Boundary terms in a cluster bound for the Hubbard model with correlated hopping on the triangular lattice at n = 1

Spin-½ electrons move on an infinite two-dimensional lattice. The bond vectors, in the lattice basis, are (1,0), (0,1), (1,1). Each site has six bonds.

  H = Σ_bonds [−t T_ij + κ(X_ij + X_ji)] + Σ_sites U d_i,

with T_ij = Σ_σ (c†_iσ c_jσ + h.c.), n_i = n_i↑ + n_i↓, d_i = n_i↑ n_i↓ and X_ij = Σ_σ (c†_iσ c_jσ + h.c.) n_i,−σ. Here t = 1, κ = 0.2 and U = 2. There is n = 1 electron per site, and e is the ground-state energy per site.

Take the cluster 00 01 02 11 12 22, with sites numbered 1 to 6 in that order. Sites are named by position, so 10 is the site at (1,0). Which equalities between the means of equivalent operators raise its lower bound on e most, starting from equal weights?

Bounds are rounded outwards (lower ones down, upper ones up). Gaps and percentages come from the printed numbers.

Averaging a ground state over the lattice's symmetries keeps its energy and gives equivalent terms equal means. So if a cluster operator h has the same total coefficient, for each type of term, as one cell of H − μ Σ n_i, then e − μ = ⟨h⟩, which is at least the lowest level λ of h over all sectors of particle number and Sᶻ. Each bound has its own best μ, and a cluster's means refer to a mixture of the lowest states of h with the right density. The cluster has the bonds 12 14 23 24 25 35 45 46 56. Equal weights give
  h = −(1/3)(T_12 + T_14 + T_23 + T_24 + T_25 + T_35 + T_45 + T_46 + T_56) + (1/3)(d_1 + d_2 + d_3 + d_4 + d_5 + d_6) + (1/15)(X_12 + X_14 + X_21 + X_23 + X_24 + X_25 + X_32 + X_35 + X_41 + X_42 + X_45 + X_46 + X_52 + X_53 + X_54 + X_56 + X_64 + X_65) − μ[(1/6)(n_1 + n_2 + n_3 + n_4 + n_5 + n_6)],
and e ≥ −1.9268 at μ ≈ 3.33. The largest sector has 400 states. Some of the means that should agree are (uncertified)
  d_1 0.294, d_2 0.153;
  T_12 1.172, T_24 0.595;
  X_12 0.675, X_21 0.498, X_24 0.241;
  n_1 1.141, n_2 0.859.

Upper bounds come from trial states. Uncorrelated sites, filled at random so as to minimize just the on-site terms, have energy 0. A Hartree–Fock state with no appreciable local spins and about equal densities on all sites gives e ≤ −1.0811. Separate strips holding 5/6 of the bonds, in matrix-product states of bond dimension 50, give e ≤ −0.8535. A gap is the distance from a lower bound to −1.0811, relative to the energy 1.0811 gained over the uncorrelated sites.

If operators F and G are equivalent in the lattice, a multiple of F − G may be added to h, and the best one forces ⟨F⟩ = ⟨G⟩. Below, operators are averaged over the permutations generated by (2 4)(3 6) and (1 3)(4 5). We write S_i for the spin at i, Y_ij = Σ_σ (c†_iσ c_jσ + h.c.)(n_i,−σ − n_j,−σ)² and R_kij = c†_k↑ c†_k↓ (c_i↓ c_j↑ + c_j↓ c_i↑) + h.c. For the five types of operator whose means disagree most, among simple ones on up to three orbitals, imposing just the most violated relation gives
  T_12 − T_24, with mean 0.577: e ≥ −1.8179;
  Y_12 − Y_24, with mean 0.494: e ≥ −1.8143;
  n_2 T_14 − n_1 T_24, with mean 0.470: e ≥ −1.9025;
  X_12 − X_24, with mean 0.434: e ≥ −1.7181;
  n_1 − n_2, with mean 0.282: e ≥ −1.8927.
Each step below makes such trials and keeps the best, reoptimizing all coefficients. An arrow is a translation, and ~ another symmetry.
step | F | G | their sites | ⟨F⟩, ⟨G⟩ before | both after | lower bound | its rise as a share of the starting gap
1 | X_12 | X_24 | 00 01 ~ 01 11 | 0.675, 0.241 | 0.436 | −1.7181 | 25%
2 | n_1 S_2·S_5 | n_2 S_4·S_6 | 00 01 12 ~ 01 11 22 | −0.072, −0.171 | −0.122 | −1.7019 | 1.9%
3 | n_1 n_2 | n_2 n_4 | 00 01 ~ 01 11 | 0.923, 0.820 | 0.912 | −1.6963 | 0.7%
4 | R_124 | R_214 | 00 01 11 ~ 01 00 11 | 0.210, 0.169 | 0.181 | −1.6928 | 0.4%
5 | X_15 | X_26 | 00 12 ~ 01 22 | −0.390, −0.435 | −0.421 | −1.6878 | 0.6%
6 | R_246 | R_125 | 01 11 22 ~ 00 01 12 | −0.166, −0.191 | −0.176 | −1.6844 | 0.4%
7 | n_2 S_4·S_5 | n_2 S_1·S_4 | 01 11 12 ~ 01 00 11 | −0.042, −0.056 | −0.048 | −1.6827 | 0.2%
8 | n_1 S_2·S_4 | n_2 S_1·S_4 | 00 01 11 ~ 01 00 11 | −0.043, −0.048 | −0.046 | −1.6824 | 0.04%
9 | n_2 d_4 | n_2 d_1 | 01 11 ~ 01 00 | 0.177, 0.169 | 0.175 | −1.6816 | 0.1%
10 | X_21 | X_24 | 01 00 ~ 01 11 | 0.442, 0.439 | 0.441 | −1.6815 | 0.01%

At step 2 the largest mismatch, 0.208 between n_2 T_46 and n_1 T_25, would have gained 0.0055, against 0.0162 for the one kept. Steps 2, 3, 4, 5, 6, 7, 8 and 9 bring in operators that h did not contain. Rounded to three decimals, the final certificate, at μ = 2.429, adds to h
  0.652(X_12 − X_24) + 0.76(n_1 S_2·S_5 − n_2 S_4·S_6) + 0.553(n_1 n_2 − n_2 n_4) + 0.329(R_124 − R_214) + 0.239(X_15 − X_26) + 0.297(R_246 − R_125) + 0.144(n_2 S_4·S_5 − n_2 S_1·S_4) + 0.279(n_1 S_2·S_4 − n_2 S_1·S_4) + 0.236(n_2 d_4 − n_2 d_1) + 0.033(X_21 − X_24).
With 0, 1, 2, … electrons the lowest levels are about 0.00, −1.48, −2.98, −3.52, −4.05, −4.109, −4.110, −4.105, −4.102, −3.82, −3.68, −3.09, −2.86. The proved minimum gives e ≥ −4.1105 + 2.429 = −1.6815.

Optimizing the weights of H's terms imposes 5 relations and gives −1.6815. Whole families, with P_ij = c†_i↑ c†_i↓ c_j↓ c_j↑ + h.c. and S_ij = ½ c†_i σ c_j + h.c. (σ being the Pauli matrices), add to that:
family | more relations | lower bound | share of that gap closed
+ X_ij | 1 | −1.6807 | 0.1%
+ R_kij | 3 | −1.6808 | 0.1%
+ S_k·S_ij | 3 | −1.6808 | 0.1%
+ n_k T_ij | 3 | −1.6808 | 0.1%
+ n_k S_i·S_j | 3 | −1.6809 | 0.1%
+ the families on up to two orbitals together | 9 | −1.6807 | 0.1%
+ the families on up to three orbitals together | 28 | −1.6807 | 0.1%
The single families' largest mismatches at the optimized weights are X_15 −0.425 against X_26 −0.441; R_124 0.184 against R_245 0.174; S_1·S_24 −0.162 against S_2·S_14 −0.168; n_2 T_14 0.710 against n_1 T_24 0.701; n_2 S_4·S_6 −0.119 against n_1 S_2·S_5 −0.126.
The families n_i d_j, S_i·S_j, d_k S_i·S_j, d_k T_ij, Y_ij, P_ij, d_i d_j, n_i n_j and n_k n_i n_j, with 15 relations in all, gain next to nothing alone and have no row. The last row took 0.3 s from a warm start, and the ten chosen relations reach 99.7% of its gain over their starting point.

The gap 0.5996 of the best bound splits among the terms of H by the difference of their uncertified means:
term | coefficient per site | mean in the bound | in the best trial state | part of the gap
d_i | 2 | 0.2164 | 0.2500 | 0.0672
T_ij | −3 | 0.8806 | 0.6588 | 0.6654
X_ij | 1.2 | 0.4403 | 0.3294 | −0.1331
These approximate parts add up to 0.5995.

Result: −1.6807 ≤ e ≤ −1.0811, a gap of 55%. The lower bound comes from adding the family X_ij, by a separate certificate that is not shown.